Certifying the spin gap of tropone in the Hubbard model

The molecule is C₇H₆O, with the SMILES O=C1C=CC=CC=C1. Its eight heavy atoms, numbered in that order, have one π orbital each, and the eight bonds are 1–2–…–8 and 2–8. The Hamiltonian is H = −t Σ hᵢⱼ + Σ εᵢnᵢ + U Σ nᵢ↑nᵢ↓, where hᵢⱼ = Σσ (c†ᵢσ cⱼσ + h.c.) hops along a bond. Here t = 1 and U = 2, so energies are in units of t. The site energy εᵢ is −1 on oxygen 1, and 0 elsewhere.

For eight π electrons in this finite lattice model, E(S) is the lowest energy with total spin S. Which spin lies lowest, and by how much?

Bounds are rounded outwards (lower ones down, upper ones up). Gaps and percentages come from the rounded numbers.

The Hückel levels are −2.1987, −1.6180, −1.2470, −0.7135, 0.4450, 0.6180, 1.8019 and 1.9122, so eight free electrons close a shell below a gap of 1.1585. Atom by atom, the frontier orbitals are (0.65, −0.19, −0.39, −0.09, 0.33, 0.33, −0.09, −0.39) at −0.7135 and (0, 0, 0.52, −0.23, −0.42, 0.42, 0.23, −0.52) at 0.4450. The table has the first four of the five possible spins.

S | multiplets | free electrons | E(S) ≤ (numerical eigenvector)
0 | 1,764 | −11.55 | −7.844
1 | 2,352 | −10.40 | −7.257
2 | 720 | −8.53 | −5.905
3 | 63 | −5.11 | −3.698

The trial states suggest Δ = E(1) − E(0) ≈ 0.587, but a positive lower bound on Δ needs a lower bound on E(1) above −7.844. We minimize ⟨H⟩ over moments for which ⟨A†B⟩ is a positive semidefinite matrix, and verify the dual solution in interval arithmetic. The sector enters as ⟨A†Z⟩ = 0 for Z = Σnᵢ − 8 and the total Sᶻ − S and S⁺, which annihilate a multiplet's top state. Moments are averaged over the symmetry (3↔8, 4↔7, 5↔6). Rung 0 draws A and B from 1, cᵢσ, nᵢ, nᵢ↑nᵢ↓, cᵢ↑cᵢ↓ and the spins Sᵢ, and each later rung adds a family, all together with adjoints, spin-rotated images and i ↔ j.

rung | added | moments | seconds | E(0) ≥ | E(1) ≥ | Δ ≥ | Δ ≤
0 | – | 119 and 214 | 0.2 | −10.893 | −10.267 | −2.423 | 3.636
1 | nᵢ↓cᵢ↑ on the 8 atoms | 164 and 304 | 0.2 | −8.175 | −7.647 | 0.197 | 0.918
2 | Sᶻᵢcⱼ↑ + S⁻ᵢcⱼ↓ on the 8 bonds | 315 and 619 | 0.6 | −7.997 | −7.442 | 0.402 | 0.740
3 | Sᶻᵢcₖ↑ + S⁻ᵢcₖ↓ on the 9 pairs i, k two bonds apart | 590 and 1240 | 3.0 | −7.931 | −7.395 | 0.449 | 0.674
4 | c†ⱼ↓cᵢ↑cᵢ↓ on the 8 bonds | 896 and 1880 | 7.2 | −7.924 | −7.382 | 0.462 | 0.667
5 | nᵢcⱼ↑ on the 8 bonds | 1287 and 2663 | 19 | −7.891 | −7.345 | 0.499 | 0.634
6 | c†ᵢσ cⱼσ′ and cᵢσ cⱼσ′ on the 8 bonds | 1405 and 2986 | 26 | −7.891 | −7.343 | 0.501 | 0.634

Rung 1 is the first to prove Δ > 0, and the last bracket is 23% as wide as the expected gap. For the other spins, rung 1 without the condition on S⁺ gives E(S) ≥ −6.228 for all S ≥ 2. So the ground state is a singlet, and these bounds put every other spin at least 0.501 higher. Here the sectors are small enough for verified Cholesky factorizations of H − E. With the numerical eigenvectors they give −7.8444 ≤ E(0) ≤ −7.8443 and −7.2579 ≤ E(1) ≤ −7.2578, so 0.5864 ≤ Δ ≤ 0.5866. The differences of each rung's two lower bounds, 0.528, 0.555, 0.536, 0.542, 0.546 and 0.548 from rung 1 on, are only estimates. At rung 4, a rotation-invariant mixture with only ⟨S²⟩ ≥ 2 has 896 moments and gives E(1) ≥ −7.920, a loss of 0.538. Keeping Sᶻ = 1 but dropping the condition on S⁺ gives −7.382, with no loss at these digits.

Some uncertified moments at rung 6, beside the symmetry-averaged trial states', are:

moment | S = 0, optimum | S = 0, trial | S = 1, optimum | S = 1, trial
⟨Sᶻ₁⟩ | 0.000 | 0.000 | 0.290 | 0.295
⟨Sᶻ₂⟩ | 0.000 | 0.000 | −0.037 | −0.068
⟨Sᶻ₃⟩ | 0.000 | 0.000 | 0.222 | 0.258
⟨Sᶻ₄⟩ | 0.000 | 0.000 | 0.018 | −0.016
⟨Sᶻ₅⟩ | 0.000 | 0.000 | 0.133 | 0.144
⟨h₁₂⟩ | 1.371 | 1.396 | 1.165 | 1.228
⟨h₂₃⟩ | 0.900 | 0.882 | 0.966 | 0.949
⟨h₃₄⟩ | 1.402 | 1.435 | 1.016 | 0.978
⟨h₄₅⟩ | 1.046 | 1.022 | 1.312 | 1.415
⟨h₅₆⟩ | 1.355 | 1.390 | 0.865 | 0.752
electrons per orbital at −1.2470 | 1.931 | 1.934 | 1.880 | 1.908
electrons per orbital at −0.7135 | 1.798 | 1.842 | 1.095 | 1.034
electrons per orbital at 0.4450 | 0.140 | 0.097 | 0.871 | 0.983
electrons per orbital at 0.6180 | 0.149 | 0.138 | 0.212 | 0.104

For other values of U the first rungs give these lower bounds on Δ.

U | E(0) ≤ | E(1) ≤ | difference | rung 1 | rung 2 | rung 3 | rung 4
1 | −9.540 | −8.679 | 0.861 | 0.697 | 0.782 | 0.808 | 0.815
4 | −5.551 | −5.271 | 0.280 | −0.369 | −0.020 | 0.052 | 0.064
8 | −3.574 | −3.432 | 0.142 | −0.473 | −0.119 | −0.042 | −0.036
16 | −2.338 | −2.265 | 0.073 | −0.294 | −0.077 | −0.019 | −0.017